Barta's bound for the XXZ model on a 10-site fragment of the face-centred cubic lattice

For 10 spins 1/2, H = Σ (−SᵢˣSⱼˣ − SᵢʸSⱼʸ + SᵢᶻSⱼᶻ) over 15 bonds: 1–2, 1–3, 2–3, 3–5, 3–6, 3–7, 4–5, 4–8, 5–6, 5–8, 6–7, 6–8, 8–9, 8–10, 9–10. Bound the lowest energy E with total Sᶻ = 0, and the step from E to the lowest energy with Sᶻ = 1.

Bounds are rounded outwards (lower ones down, upper ones up) unless marked “about”. Errors and the step's range come from the printed bounds.

Every exchange element is −1/2, though the graph has odd loops, so E ≥ min Hψ/ψ for any ψ > 0 on the 252 configurations with 5 spins down. If a counts antiparallel bonds, ψ = 1 has Hψ/ψ = 3.75 − a. As a is at most 11 and averages 15×2×5×5/(10×9) = 25/3, −7.25 ≤ E ≤ −4.583.

Take ψ = tᵃ with t = 1.28. Exchanging an antiparallel bond's spins adds −½t^(the change in a) to the diagonal energy. The worst configuration at each a:
a | configurations | down spins of the worst | Hψ/ψ
11 | 10 | {1,3,4,6,9} | −1.75 − ½(2 + 6t⁻¹ + 3t⁻²) ≥ −6.010
10 | 56 | {1,4,5,7,9} | −1.25 − ½(t + 4 + 5t⁻¹) ≥ −5.844
9 | 64 | {1,3,5,6,9} | −0.75 − ½(t² + 4t + 3 + t⁻¹) ≥ −6.020
8 | 52 | {1,3,5,6,8} | −0.25 − ½(2t² + 4t + 1 + t⁻¹) ≥ −5.340
7 | 44 | {1,4,5,6,8} | 0.25 − ½(3t³ + t² + t + 1 + t⁻¹) ≥ −5.246
6 | 4 | {3,4,5,6,8} | 0.75 − ½(2t³ + t² + 2t + t⁻¹) ≥ −3.837
5 | 20 | {1,3,5,6,7} | 1.25 − ½(t⁵ + 2t³ + t² + 1) ≥ −3.885
3 | 2 | {1,2,3,6,7} | 2.25 − ½(2t⁵ + t²) ≥ −2.006
So E ≥ −6.020. Raising t worsens the row a = 9, and lowering it a = 11. Numerically, those values of a hold 29% and 19% of the true state's weight.

For comparison, H is half the sum of the stars of 2, 4 and 5 bonds around every site, with the minima −(2 + 2)/4, −(4 + 2)/4 and −(5 + 2)/4, so E ≥ ½(−6×1 − 2×1.5 − 2×1.75) = −6.25.

The eigenvector certifies −5.51256 ≤ E ≤ −5.51255. Barta's and Rayleigh's bounds, each optimized, with parameters counted after symmetry and errors relative to that upper end:
  tᵃ (1 parameter): −6.015 (9.1%) and −5.344 (3.1%)
  a factor per bond (7 parameters): −5.684 (3.1%) and −5.484 (0.52%)
  + pairs at distance 2 (12 parameters): −5.593 (1.5%) and −5.5103 (0.041%)
  + all pairs (13 parameters): −5.588 (1.4%) and −5.5104 (0.039%)
Rayleigh's best t is about 1.443, and at its unrounded value Barta's bound is about −6.9.

With 4 spins down, such functions give [−5.269, −5.1675]. So by them alone the step lies between −5.269 + 5.5104 = 0.2414 and −5.1675 + 5.588 = 0.4205. That sector's eigenvector certifies [−5.17069, −5.17068], and the two eigenvectors narrow the difference to [0.34186, 0.34188].